Choosing moments to bound the energy of the anion of 1,5-naphthyridine in the Pariser–Parr–Pople model

The neutral parent is C₈H₆N₂, with the SMILES c1cnc2cccnc2c1. Its 10 heavy atoms, numbered in that order, have one π orbital each, and the 11 bonds are 1–2–…–10, 1–10 and 4–9. The Hamiltonian is H = −t Σ hᵢⱼ + Σ εᵢnᵢ + U Σ nᵢ↑nᵢ↓ + Σ Vᵢⱼ(nᵢ − 1)(nⱼ − 1), where hᵢⱼ = Σσ (c†ᵢσ cⱼσ + h.c.) hops along a bond. Here t = 2.4 eV and U = 11.26 eV. The site energy εᵢ is −2 eV on nitrogens 3 and 8, and 0 elsewhere. The geometry is idealized as flat, with bonds of 1.4 Å and regular rings. The last sum has each pair of atoms once. At r Å apart, Vᵢⱼ is Ohno's form U/√(1 + (Ur/14.4)²) rounded to 0.01 eV, which at the shortest distances gives 7.59 eV at 1.40 Å, 5.25 eV at 2.425 Å and 4.68 eV at 2.80 Å.

E₀ is the lowest energy of this finite lattice model with 11 π electrons. Which of 10 families of constraints raise a lower bound on it most?

Bounds are rounded outwards (lower ones down, upper ones up). Unless stated otherwise, gaps and percentages come from the printed numbers.

The Hückel levels are −6.013, −4.570, −3.528, −2.400, −2.248, 0.850, 2.400, 2.504, 3.757 and 5.248 eV, so 11 free electrons leave an open shell, with one in the orbital at 0.850 eV, at a total of −36.67 eV. With the interaction, the best determinant found gives E₀ ≤ −18.010 eV, and a Lanczos vector of spin 1/2 over 52,920 determinants gives E₀ ≤ −19.133 eV. Their difference, 1.123 eV, serves as the correlation energy.

A ground state chosen with total Sᶻ = ½ makes the matrix ⟨A†B⟩ positive semidefinite for A, B in any list of operators, and has ⟨A†(Σnᵢ − 11)⟩ = ⟨A†(Sᶻ − ½)⟩ = 0, so the least ⟨H⟩ under these conditions is a lower bound. The first list has 1, cᵢσ, nᵢ, nᵢ↑nᵢ↓, cᵢ↑cᵢ↓, the spins Sᵢ and their adjoints. Averaging over the symmetry (1↔6, 2↔7, 3↔8, 4↔9, 5↔10) leaves 325 unknown moments, and the bound is −26.646 eV. No state has the optimal moments found. They make atom 4 empty, single and double with probabilities p₀ = 0.011, p₁ = 0.988 and p₂ = 0.001, for which Cauchy–Schwarz limits √(⟨h₃₄⟩² + ⟨h₄₅⟩² + ⟨h₄₉⟩²) to √(8p₁)(√p₀ + √p₂) = 0.38, yet they have √(1.081² + 1.127² + 1.040²) = 1.88.

At atom 4 the equations of motion are
  [c₄↑, H] = −2.4c₃↑ − 2.4c₅↑ − 2.4c₉↑ + 11.26n₄↓c₄↑ + φc₄↑,
  [n₄↓c₄↑, H] = 11.26n₄↓c₄↑ + φn₄↓c₄↑ − 2.4(n₄↓c₃↑ − S⁻₄c₃↓ + c†₃↓c₄↑c₄↓) − 2.4(n₄↓c₅↑ − S⁻₄c₅↓ + c†₅↓c₄↑c₄↓) − 2.4(n₄↓c₉↑ − S⁻₄c₉↓ + c†₉↓c₄↑c₄↓),
where φ = 7.59(n₃ − 1) + 7.59(n₅ − 1) + 7.59(n₉ − 1) + 5.25(n₂ − 1) + … is the potential of the other atoms.
They suggest some of these 10 candidates, each taken together with adjoints, spin-rotated images and i ↔ j:
- Hubbard operators: nᵢ↓cᵢ↑ on the 10 atoms
- bond hops: c†ᵢσ cⱼσ′ on the 11 bonds
- bond pairs: cᵢσ cⱼσ′ on the 11 bonds
- spin-dressed electrons: Sᶻᵢcⱼ↑ + S⁻ᵢcⱼ↓ on the 11 bonds
- charge-dressed electrons: nᵢcⱼ↑ on the 11 bonds
- spin-3/2 operators: S⁺ᵢcⱼ↓ on the 11 bonds
- electron triples: cᵢ↑cᵢ↓cⱼ↑ on the 11 bonds
- distant spin dressings: Sᶻᵢcₖ↑ + S⁻ᵢcₖ↓ on the 14 pairs i, k two bonds apart
- distant pairs: cᵢσ cₖσ′ on the 14 pairs i, k two bonds apart
- three-site density matrices: ρ ⪰ 0 on the 14 connected triples

Each round tries every candidate left. The table gives the share of the remaining gap that it closes, and the best is kept. A row ends when its family is kept. We stop after four rounds. Figures for sets whose bounds aren't printed use unrounded values.

candidate | round 1 | round 2 | round 3 | round 4
Hubbard operators | 36% | 9% | 14% | 5%
bond hops | 75%
bond pairs | 20% | 1% | 1% | 1%
spin-dressed electrons | 0.1% | 12% | 23%
charge-dressed electrons | 23% | 7% | 5% | 13%
spin-3/2 operators | 0.1% | 1% | 1% | 1%
electron triples | 1% | 0.4% | 1% | 1%
distant spin dressings | <0.1% | 2% | 6% | 4%
distant pairs | <0.1% | <0.1% | <0.1% | 0.1%
three-site density matrices | 52% | 15%

round | added | moments | largest block | seconds for the kept set | E₀ ≥ | gap/correlation energy
1 | bond hops | 1016 | 37 | 3.5 | −20.976 | 164%
2 | three-site density matrices | 2057 | 37 | 11 | −20.696 | 139%
3 | spin-dressed electrons | 2351 | 37 | 15 | −20.334 | 107%
4 | charge-dressed electrons | 2973 | 37 | 22 | −20.174 | 93%

The spin-dressed electrons work together with the bond hops: they raise the bound by 0.005 eV in round 1, but by 0.220 eV in round 2. Once the bond hops are in, the gain from three-site density matrices falls from 3.907 eV to 0.280 eV. Leaving one family out of the final set multiplies its gap by 2.2 (bond hops), 1.36 (three-site density matrices), 1.43 (spin-dressed electrons) and 1.15 (charge-dressed electrons).

Here are some uncertified moments of the optima found, beside the symmetry-averaged trial state's. Some spin correlations are left out.

moment | round 1 | round 2 | round 4 | trial state
⟨n₁⟩ | 1.111 | 1.108 | 1.109 | 1.107
⟨n₂⟩ | 1.001 | 0.994 | 1.000 | 0.982
⟨n₃⟩ | 1.352 | 1.357 | 1.361 | 1.393
⟨n₄⟩ | 0.932 | 0.935 | 0.925 | 0.894
⟨n₅⟩ | 1.104 | 1.106 | 1.107 | 1.125
⟨n₁↑n₁↓⟩ | 0.240 | 0.235 | 0.250 | 0.266
⟨n₂↑n₂↓⟩ | 0.180 | 0.174 | 0.191 | 0.196
⟨n₃↑n₃↓⟩ | 0.403 | 0.404 | 0.414 | 0.452
⟨n₄↑n₄↓⟩ | 0.160 | 0.164 | 0.166 | 0.171
⟨n₅↑n₅↓⟩ | 0.223 | 0.218 | 0.232 | 0.262
⟨h₁₂⟩ | 1.312 | 1.298 | 1.313 | 1.358
⟨h₁,₁₀⟩ | 1.173 | 1.173 | 1.172 | 1.151
⟨h₂₃⟩ | 1.141 | 1.133 | 1.130 | 1.115
⟨h₃₄⟩ | 1.073 | 1.071 | 1.044 | 1.015
⟨h₄₅⟩ | 1.140 | 1.120 | 1.102 | 1.127
⟨S₁·S₂⟩ | – | −0.268 | −0.247 | −0.239
⟨S₁·S₁₀⟩ | – | −0.225 | −0.199 | −0.168
⟨S₂·S₃⟩ | – | −0.184 | −0.166 | −0.145
⟨S₃·S₄⟩ | – | −0.166 | −0.145 | −0.126

The mean occupations per one-electron orbital, each rounded on its own, are:

level | round 1 | round 2 | round 4 | trial state
−6.013 | 1.978 | 1.957 | 1.982 | 1.988
−4.570 | 1.996 | 1.997 | 1.974 | 1.977
−3.528 | 1.991 | 1.993 | 1.969 | 1.969
−2.400 | 1.974 | 1.963 | 1.959 | 1.938
−2.248 | 1.959 | 1.961 | 1.943 | 1.948
0.850 | 1.005 | 1.026 | 0.956 | 1.001
2.400 | 0.020 | 0.033 | 0.120 | 0.059
2.504 | 0.027 | 0.025 | 0.043 | 0.061
3.757 | 0.036 | 0.031 | 0.033 | 0.040
5.248 | 0.014 | 0.013 | 0.021 | 0.019

With the multipliers checked in interval arithmetic, the families kept give −20.174 ≤ E₀ ≤ −19.133 eV.